Young-diagram inequalities for the SU(4) bond-alternating diamond chain

For each n ∈ ℤ, the sites aₙ, bₙ and cₙ have four states (colours), P swaps two sites, and

H = Σₙ [4 [P(aₙ, bₙ) + P(aₙ, cₙ)] + 2 [P(bₙ, aₙ₊₁) + P(cₙ, aₙ₊₁)] + P(bₙ, cₙ)].

Bound the ground-state energy per cell, e, in exact rationals.

Bounds and percentage ranges are rounded outwards (lower ends down, upper ends up), but values after ≈ are rounded to the nearest. The gap and percentages come from the printed bounds.

Averaged over n, let x = ⟨P(aₙ, bₙ) + P(aₙ, cₙ)⟩/2, y = ⟨P(bₙ, aₙ₊₁) + P(cₙ, aₙ₊₁)⟩/2 and z = ⟨P(bₙ, cₙ)⟩, so that e = 8x + 4y + z. A block here is two groups of sites, with one coupling inside each and one between them. The sum P(A) of all swaps in a group equals Σ(column − row) over the boxes of its Young diagram, which has at most four rows and is written by row lengths. The swaps across are P(A; B) = P(A ∪ B) − P(A) − P(B), and α⊗β → γ gives the diagrams of A, B and A ∪ B. A block's lowest level, averaged over its images under the lattice's symmetries, is a linear inequality on the means, and a linear program combines these.

Single bonds give x ≥ −1, y ≥ −1 and z ≥ −1, so e ≥ −8 − 4 − 1 = −13. Such blocks of three or four gain nothing in x, y and z alone.

Blocks of five sites:
- P(b₁, c₁, b₂, c₂; a₂) is least for [211]⊗[1] → [2111], at −5 + 2 = −3, so x + y ≥ −3/2 (the last optimum had −2).
Then e = 4x + 4(x + y) + z ≥ −4 − 6 − 1 = −11. An optimal point is x = −1, y = −1/2, z = −1. Such blocks of six gain nothing in x, y and z alone.

Bring in the uncoupled p = ⟨P(bₙ, cₙ₊₁) + P(cₙ, bₙ₊₁)⟩/2 and q = ⟨P(bₙ, bₙ₊₁) + P(cₙ, cₙ₊₁)⟩/2, which must cancel in the end:
- 3P(c₁, b₂, c₂; a₂) − P(c₁, b₂, c₂) is least for [111]⊗[1] → [1111], at 3(−6 + 3) − (−3) = −6, tied with [21]⊗[1] → [211] and [3]⊗[1] → [31], so 6x + 3y − z − p − q ≥ −6.
- P(b₁, c₁, a₂, b₂, c₂) is least in [2111], at −1 − 2 − 3 + 1 = −5, so x + y + z + p + q ≥ −5/2.
Then e = x + (6x + 3y − z − p − q) + (x + y + z + p + q) + z ≥ −1 − 6 − 5/2 − 1 = −21/2 = −10.5. An optimal point is x = −1, y = −3/8, z = −1, p = −1/20, q = −3/40.

Bring in the uncoupled r = ⟨P(aₙ, aₙ₊₁)⟩ and t = ⟨P(aₙ, bₙ₊₁) + P(aₙ, cₙ₊₁)⟩/2, which must cancel in the end:
- P(a₁, b₁, c₁, a₂, b₂, c₂) is least in [2211], at −1 − 2 − 3 + 1 = −5, so 4x + 2y + 2z + 2p + 2q + r + 2t ≥ −5.
- 3P(a₁, b₂, c₂; b₁, c₁, a₂) + P(a₁, b₂, c₂) + 3P(b₁, c₁, a₂) is least for [21]⊗[111] → [2211], at 3(−5 − 0 + 3) + 0 + 3×(−3) = −15, tied with [21]⊗[21] → [2211] and [3]⊗[111] → [3111], so 12x + 6y + 4z + 6p + 6q + 3r + 2t ≥ −15.
- 2P(a₁, a₂; b₁) − P(a₁, a₂) is least for [11]⊗[1] → [111], at 2(−3 + 1) − (−1) = −3, tied with [2]⊗[1] → [21], so 2x + 2y − r ≥ −3.
- −3P(a₂, b₂, c₂; a₁) + P(a₂, b₂, c₂) is least for [111]⊗[1] → [211], at −3(−2 + 3) + (−3) = −6, tied with [21]⊗[1] → [31] and [3]⊗[1] → [4], so 2x + z − 3r − 6t ≥ −6.
Then e = (16/17)(6x + 3y − z − p − q) + (5/17)(4x + 2y + 2z + 2p + 2q + r + 2t) + (1/17)(12x + 6y + 4z + 6p + 6q + 3r + 2t) + (2/17)(2x + 2y − r) + (2/17)(2x + z − 3r − 6t) + z ≥ −96/17 − 25/17 − 15/17 − 6/17 − 12/17 − 1 = −171/17 ≈ −10.0588. An optimal point is x = −14/17, y = −21/34, z = −1, p = 3/34, q = 2/17, r = 2/17, t = 1/2.

All two-group blocks of up to six among seven consecutive sites (ordered a₁, b₁, c₁, a₂, …), with 11 unknowns, stay at −171/17. The uncoupled p, q, r and t were picked with hindsight, by trying subsets of the means in this program's certificate.

From above, take products of antisymmetrized blocks. A swap is −1 inside one, and between blocks its mean is the chance of equal colours. Periods of 1, 2, 3 and 4 cells were searched.
- Single sites, repeated every cell: give colour 1 to a₁, colour 2 to b₁ and colour 3 to c₁. Then x = 0, y = 0 and z = 0, so e ≤ 0.
- Pairs, repeated every two cells: antisymmetrize a₁b₁ in colours {1, 2} and a₂b₂ in colours {1, 3}; give colour 4 to c₁, c₂. Then x = (−2×1 + 2×0)/4 = −1/2, y = (2×0 + 2×1/4)/4 = 1/8 and z = 0, so e ≤ −7/2 = −3.5.
- Up to four sites, repeated every two cells: antisymmetrize a₁b₁c₁ in colours {1, 2, 3} and a₂b₂c₂ in colours {1, 2, 4}. Then x = −1, y = 2/9 and z = −1, so e ≤ −73/9 ≈ −8.1111.

Numerically, weighted clusters of 8 sites certify e ≥ −9.666 (2 s for the best cluster tried), and a matrix-product state of bond dimension 32 certifies e ≤ −9.133 (10 s). The gap between the rational bounds −171/17 and −73/9 is 1.95, about 16% of the best upper bound's depth below the infinite-temperature energy of 3.25. By the numerical bounds, the rational lower bound's own error is 20 to 48% of that gap.

The matrix-product state has x = −0.897, y = −0.239, z = −0.999, p = 0.188, q = 0.188, r = 0.099 and t = 0.295 (uncertified).